The saturation field of the spin-1 Heisenberg AB₂ chain with biquadratic exchange

Each cell n ∈ ℤ has spins aₙ, bₙ and cₙ of length 1 (ħ = 1), and

H = H₀ − h Sᶻ_total, with H₀ = Σₙ [aₙ·bₙ + aₙ·cₙ + bₙ·aₙ₊₁ + cₙ·aₙ₊₁ − 2 [(aₙ·bₙ)² + (aₙ·cₙ)² + (bₙ·aₙ₊₁)² + (cₙ·aₙ₊₁)²]].

Bracket h_sat, the least h at which the polarized state is a ground state.

Bounds and percentage ranges are rounded outwards (lower ends down, upper ends up). Excesses come from the printed numbers.

The polarized state has ⟨H₀⟩ = 4 × 1 − 4 × 2 × 1 = −4 per cell. A magnon (one spin lowered by a step) of momentum k costs an eigenvalue of h + T, where the Hermitian matrix T has

T_aa = −4, T_bb = −2, T_cc = −2, T_ab = 1 + e^(−ik), T_ac = 1 + e^(−ik), T_bc = 0.

With u = cos k, det(h + T) = (h − 2)(h² − 6h − 4u + 4). This is h(h − 6)(h − 2) at k = 0 and (h − 4)(h − 2)² at k = π. Over all k, the largest root in h occurs at k = 0. Below it a magnon lowers the energy, so h_sat ≥ h₁ = 6, where det(h + T) = −16(u − 1).

N magnons that change H₀ by E prove h_sat ≥ −E/N. A site named twice is lowered twice. On Bloch sums of the magnon pairs a₁a₁, a₁b₁, b₁b₁ and c₁c₁ with momentum 0, H₀ changes by [[−16, 3, −4, −4], [3, −7, 3, 0], [−4, 3, −8, 0], [−4, 0, 0, −8]], with lowest level at most −19.9804, so h_sat ≥ 9.9902, above h₁. Each row below limits the span from the first magnon to the last, in sites ordered a₁, b₁, c₁, a₂, …, which cramps the larger N.

N | greatest span | states | momentum | mean span | h_sat ≥ | above h₁?
2 | 48 | 147 | 0 | 0.3 | 11.2611 | yes
3 | 24 | 972 | 0 | 7.6 | 9.5096 | yes
4 | 12 | 1290 | 0 | 7.1 | 11.0535 | yes
5 | 8 | 1134 | 0 | 6.2 | 9.6409 | yes
6 | 6 | 648 | 0 | 5.8 | 9.3671 | yes

The two magnons favour a₁a₁ (61%), b₁b₁ (9.4%) and c₁c₁ (9.4%), with the rest spread over other configurations.

From above, H is the sum of the translates of

K = a₁·b₁ + a₁·c₁ + b₁·a₂ + c₁·a₂ − 2 [(a₁·b₁)² + (a₁·c₁)² + (b₁·a₂)² + (c₁·a₂)²] − h[(1/2) (aᶻ₁ + aᶻ₂) + bᶻ₁ + cᶻ₁],

whose polarized state lies below all its states with 1, 2, 3 and 4 magnons beyond h ≈ 6.000, 11.712, 9.980 and 10.132 respectively (no larger number needs more than the highest of these), so h_sat ≤ 11.712. Longer runs of sites, and added terms that cancel between translates, give these upper bounds:

best cluster tried of each length | equal shares | best terms added | excess over 11.2611 | time
a₁…a₂ | 11.712 | 11.712 | 4.0% | 0.1 s
a₁…b₂ | 13.891 | 11.555 | 2.6% | 0.2 s
a₁…c₂ | 16.169 | 11.309 | 0.43% | 0.9 s

So 11.2611 ≤ h_sat ≤ 11.309, which exceeds h₁ by 87.6 to 88.5%. The lower bound comes from the row with N = 2 and greatest span 48, and the upper from the row a₁…c₂, by separate certificates that are not printed.

With coupling g on (aₙ·bₙ)² + (aₙ·cₙ)² + (bₙ·aₙ₊₁)² + (cₙ·aₙ₊₁)², and 2, 3 and 4 magnons kept within spans of only 32, 16 and 10 sites, which can understate or hide their binding:

g | h₁ | reached at | from 2 to 4 magnons | best upper bound on a₁…c₂
−0.5 | 6 | k = 0 | 6.3947 (N = 2) | 6.5218
−1 | 6 | k = 0 | 7.9083 (N = 2) | 8.0001
−3 | 6 | k = 0 | 14.7037 (N = 2) | 14.7343
−4 | 6 | k = 0 | 18.1730 (N = 2) | 18.1955
−6 | 6 | k = 0 | 25.1408 (N = 2) | 25.1555